Limits on short-range order in an alloy on the honeycomb lattice

The infinite honeycomb lattice consists of the integer points (x, y) with x − y not divisible by 3, with metric R² = x² + xy + y². A fraction θ of the sites hold solute atoms (n = 1), and the rest host atoms (n = 0). Each symmetry class of pairs has a mean P = ⟨nᵢnⱼ⟩ and a Warren–Cowley parameter α = (P − θ²)/(θ − θ²).

class | R² | example | pairs per site
1 | 1 | (1,0) to (0,1) | 3/2
2 | 3 | (2,0) to (0,1) | 3
5 | 9 | (−2,0) to (1,0) | 3

Bound α₅ from both sides, over all arrangements with (θ, α₁, α₂) = (1/4, 0.75, 0.7), (1/2, 0.05, 0), (1/4, −0.3, 0.3), (1/6, 0.3, 0.05), (1/3, 0.05, −0.3), (1/2, −0.6, 0.3), (1/4, 0.5, 0.2), (1/2, −0.7, 0.5) or (1/4, −0.3, −0.25).

An inequality that holds in every state of a small cluster can be averaged over all the cluster's symmetry images. That makes it a linear constraint on the moments (θ, P₁, P₂, P₅) in any configuration, periodic or not. Below, a, b, c, … are the values on a cluster's sites, in order, and brackets give the classes of their pairs. Coexisting domains of periodic structures attain any weighted mean of their moments.

For (1/4, 0.75, 0.7), P = (1 + 3α)/16.
Trivially P₁ ≥ 0, so α₁ ≥ −1/3. Let I be the pure host, with moments (0, 0, 0, 0). Let II be solute atoms only where x − y ≡ 1, 4, 8, 11 mod 15 (10-site cell), with moments (2/5, 0, 4/15, 2/15). The mixture (3/8) I + (5/8) II attains it.
On the pair a (1,0), b (0,1) [in class 1], L₁ = ⟨a(1−b)⟩ = θ − P₁ ≥ 0.
P₁ = θ − L₁ ≤ 1/4, so α₁ ≤ 1. Let III be the pure solute, with moments (1, 1, 1, 1). The mixture (3/4) I + (1/4) III attains it.

Now fix α₁ = 0.75, so that P₁ = 13/64.
On the triangle a (1,0), b (2,0), c (0,1) [ab, ac in class 1; bc in 2], the integer N = b+c−a has ⟨N⟩ = θ and ⟨N²⟩ = 3θ − 4P₁ + 2P₂, so N(N−1) ≥ 0 gives L₂ = θ − 2P₁ + P₂ ≥ 0.
P₂ = 2P₁ + L₂ − θ ≥ 5/32, so α₂ ≥ 1/2. Let IV be solute atoms only where x − y ≡ 1, 2 mod 6 (4-site cell), with moments (1/2, 1/3, 1/6, 1/6). The mixture (39/64) I + (9/32) IV + (7/64) III attains it.
On (2,0), (0,1) [in class 2], L₃ = ⟨b(1−a)⟩ = θ − P₂ ≥ 0.
P₂ = θ − L₃ ≤ 1/4, so α₂ ≤ 1. Let V be solute atoms only where x − y ≡ 1 mod 3 (2-site cell), with moments (1/2, 0, 1/2, 1/2). The mixture (45/64) I + (3/32) V + (13/64) III attains it.

Now fix α₂ = 0.7, so that P₁ = 13/64 and P₂ = 31/160.
On (−1,0), (2,0), (0,1) [ac, bc in 2; ab in 5], (a+b−c)(a+b−c−1) ≥ 0 gives L₄ = θ − 2P₂ + P₅ ≥ 0.
P₅ = 2P₂ + L₄ − θ ≥ 11/80, so α₅ ≥ 2/5. Let VI be solute atoms only where x − y ≡ 1, 4, 8, 11 mod 12 (8-site cell), with moments (1/2, 1/12, 1/3, 1/6). Let VII be solute atoms only where x − y ≡ 1, 2, 4, 5 mod 12 (8-site cell), with moments (1/2, 5/12, 1/3, 1/6). The mixture (93/160) I + (9/160) VI + (9/32) VII + (13/160) III attains it.
On (−2,0), (1,0) [in class 5], L₅ = ⟨b(1−a)⟩ = θ − P₅ ≥ 0.
P₅ = θ − L₅ ≤ 1/4, so α₅ ≤ 1. Let VIII be host atoms only where y ≡ 0 mod 3 (6-site √3×√3 cell), with moments (2/3, 4/9, 1/3, 2/3). The mixture (219/320) I + (3/160) V + (27/160) VIII + (41/320) III attains it. These bounds on α₅ span 45% of a lone pair's range, −1/3 to 1. They rule out α₅ = 0.

For (1/2, 0.05, 0), P = (1 + α)/4, so P₁ = 21/80 and P₂ = 1/4.
On (0,1), (3,1), (0,4) [all pairs in class 5], (a+b+c−1)(a+b+c−2) ≥ 0 gives L₆ = 1 − 3θ + 3P₅ ≥ 0.
P₅ = (3θ + L₆ − 1)/3 ≥ 1/6, so α₅ ≥ −1/3. The mixture (27/80) VI + (1/2) IV + (13/80) VII attains it.
P₅ = θ − L₅ ≤ 1/2, so α₅ ≤ 1. Let IX be solute atoms only where x + y ≡ 0 mod 3 (6-site √3×√3 cell), with moments (1/3, 1/9, 0, 1/3). The mixture (13/120) I + (17/80) IX + (17/120) V + (43/80) VIII attains it. These bounds on α₅ span 67% of a lone pair's range, −1 to 1.

For (1/4, −0.3, 0.3), P = (1 + 3α)/16, so P₁ = 1/160 and P₂ = 19/160.
On the centred triangle a (−1,0), b (2,0), c (0,1), d (−1,3) [ac, bc, cd in 2; ab, ad, bd in 5], N = a+b−c+d has ⟨N⟩ = 2θ and ⟨N²⟩ = 4θ − 6P₂ + 6P₅, so N(N−1) ≥ 0 gives L₇ = θ − 3P₂ + 3P₅ ≥ 0.
P₅ = (3P₂ + L₇ − θ)/3 ≥ 17/480, so α₅ ≥ −13/90. Let X be solute atoms only where x − y ≡ 1, 5 mod 9 (6-site cell), with moments (1/3, 0, 1/9, 0). The mixture (103/320) I + (69/160) X + (11/64) II + (3/40) VI attains it.
P₅ = θ − L₅ ≤ 1/4, so α₅ ≤ 1. Let XI be solute atoms only at (1,0), with periods (3,0), (0,3) (6-site √3×√3 cell), with moments (1/6, 0, 0, 1/6). The mixture (1/32) I + (27/40) XI + (9/160) IX + (19/80) V attains it. These bounds on α₅ span 86% of a lone pair's range, −1/3 to 1.

For (1/6, 0.3, 0.05), P = (1 + 5α)/36, so P₁ = 5/72 and P₂ = 5/144.
Trivially P₅ ≥ 0, so α₅ ≥ −1/5. Let XII be solute atoms only at (0,1), (0,2), with periods (2,2), (−2,4) (8-site 2×2 cell), with moments (1/4, 1/12, 0, 0). Let XIII be solute atoms only where x − y ≡ 1, 2 mod 9 (6-site cell), with moments (1/3, 2/9, 1/9, 0). The mixture (7/16) I + (1/4) XII + (3/32) X + (7/32) XIII attains it.
P₅ = θ − L₅ ≤ 1/6, so α₅ ≤ 1. The mixture (253/432) I + (23/72) IX + (1/54) V + (11/144) VIII attains it. These bounds on α₅ span 100% of a lone pair's range, −1/5 to 1.

For (1/3, 0.05, −0.3), P = (1 + 2α)/9, so P₁ = 11/90 and P₂ = 2/45.
On the rhombus a (1,−1), b (−1,0), c (2,0), d (0,1) [ab, ac, ad, bd, cd in 2; bc in 5], N = a+b+c+d has ⟨N⟩ = 4θ and ⟨N²⟩ = 4θ + 10P₂ + 2P₅, so (N−1)(N−2) ≥ 0 gives L₈ = 1 − 4θ + 5P₂ + P₅ ≥ 0.
P₅ = 4θ + L₈ − 1 − 5P₂ ≥ 1/9, so α₅ ≥ 0. Let XIV be solute atoms only at (0,1), (2,1), with periods (2,2), (−2,4) (8-site 2×2 cell), with moments (1/4, 0, 0, 0). The mixture (2/5) XIV + (2/15) XII + (1/5) IX + (4/15) IV attains it.
P₅ = θ − L₅ ≤ 1/3, so α₅ ≤ 1. The mixture (13/135) I + (71/90) IX + (1/27) V + (7/90) VIII attains it. These bounds on α₅ span 67% of a lone pair's range, −1/2 to 1.

For (1/2, −0.6, 0.3), P = (1 + α)/4, so P₁ = 1/10 and P₂ = 13/40.
P₅ = (3θ + L₆ − 1)/3 ≥ 1/6, so α₅ ≥ −1/3. The mixture (15/16) VI + (1/20) IV + (1/80) VII attains it.
On (−1,0), (1,0), (2,0) [bc in 1; ab in a further class 3, with R² = 4; ac in 5], (b+c−a)(b+c−a−1) ≥ 0 gives θ + P₁ − P₅ − P₃ ≥ 0. On a (1,0), b (2,0), c (0,1), d (2,1), e (0,2) [ab, ac, bd, ce in 1; ad, ae, bc, de in 2; be, cd in 3], N = a+b+c+d+e has ⟨N⟩ = 5θ and ⟨N²⟩ = 5θ + 8P₁ + 8P₂ + 4P₃, so (N−2)(N−3) ≥ 0 gives 3 − 10θ + 4P₁ + 4P₂ + 2P₃ ≥ 0. Adding these two with weights 2 and 1 cancels P₃ and leaves L₉ = 3 − 8θ + 6P₁ + 4P₂ − 2P₅ ≥ 0.
P₅ = (3 − 8θ + 6P₁ + 4P₂ − L₉)/2 ≤ 9/20, so α₅ ≤ 4/5. Let XV be solute atoms only where 4x − y ≡ 1, 2, 4, 11 mod 12 (8-site cell), with moments (1/2, 1/6, 1/6, 1/3). Let XVI be solute atoms only at (1,0), (0,1), (1,2), with periods (3,0), (0,3) (6-site √3×√3 cell), with moments (1/2, 2/9, 1/6, 1/2). The mixture (19/40) V + (3/10) XV + (9/40) XVI attains it. These bounds on α₅ span 57% of a lone pair's range, −1 to 1.

For (1/4, 0.5, 0.2), P = (1 + 3α)/16, so P₁ = 5/32 and P₂ = 1/10.
P₅ = (3P₂ + L₇ − θ)/3 ≥ 1/60, so α₅ ≥ −11/45. The mixture (3/10) I + (27/320) X + (33/64) XIII + (1/10) VII attains it.
On a (1,0), b (2,0), c (−1,1), d (0,1), e (2,1), f (0,2), add these lines, whose means follow the arrows:
  b + c + d + e → 4θ
  −(ab + ad + be + df) − 2cd → −6P₁
  ac + af + bd + cf → 4P₂
  −2ce → −2P₅
  de − bf → 0, in class 3
Over 2⁶ states the least sum is 0, so L₁₀ = 2θ − 3P₁ + 2P₂ − P₅ ≥ 0.
P₅ = 2θ − 3P₁ + 2P₂ − L₁₀ ≤ 37/160, so α₅ ≤ 9/10. Let XVII be solute atoms only where y ≡ 0, 1 mod 4 (8-site cell), with moments (1/2, 1/3, 1/6, 1/3). The mixture (11/20) I + (3/32) IX + (9/80) XVII + (39/160) VIII attains it. These bounds on α₅ span 86% of a lone pair's range, −1/3 to 1.

For (1/2, −0.7, 0.5), P = (1 + α)/4, so P₁ = 3/40 and P₂ = 3/8.
P₅ = 2P₂ + L₄ − θ ≥ 1/4, so α₅ ≥ 0. The mixture (1/80) I + (9/40) V + (3/4) VI + (1/80) III attains it.
P₅ = (3 − 8θ + 6P₁ + 4P₂ − L₉)/2 ≤ 19/40, so α₅ ≤ 9/10. The mixture (5/8) V + (3/20) XV + (9/40) XVI attains it. These bounds on α₅ span 45% of a lone pair's range, −1 to 1.

For (1/4, −0.3, −0.25), P = (1 + 3α)/16, so P₁ = 1/160 and P₂ = 1/64.
Trivially P₅ ≥ 0, so α₅ ≥ −1/3. The mixture (3/64) I + (13/16) XIV + (9/80) X + (9/320) XIII attains it.
On a (1,0), b (2,0), c (−1,1), d (0,1), e (2,1), f (0,2), g (1,2), add:
  2e − (a + b + d + f + g) → −3θ
  3cd + ab + ad + be + df + eg + fg → 9P₁
  ac + af + bd + bg + cf + dg → 6P₂
  −3ce → −3P₅
  ag + bf − 2de → 0, in class 3
Over 2⁷ states the least sum is −1, so L₁₁ = 1 − 3θ + 9P₁ + 6P₂ − 3P₅ ≥ 0.
P₅ = (1 − 3θ + 9P₁ + 6P₂ − L₁₁)/3 ≤ 2/15, so α₅ ≤ 17/45. Let XVIII be solute atoms only where 4x − y ≡ 1, 11 mod 12 (8-site cell), with moments (1/4, 0, 0, 1/12). Let XIX be solute atoms only at (2,0), (0,1), with periods (3,0), (0,3) (6-site √3×√3 cell), with moments (1/3, 0, 1/6, 1/3). The mixture (3/20) XI + (7/10) XVIII + (3/32) XIX + (9/160) IX attains it. These bounds on α₅ span 53% of a lone pair's range, −1/3 to 1.

The searches whose results were kept took 0.2 s, with candidate clusters and inequalities already listed.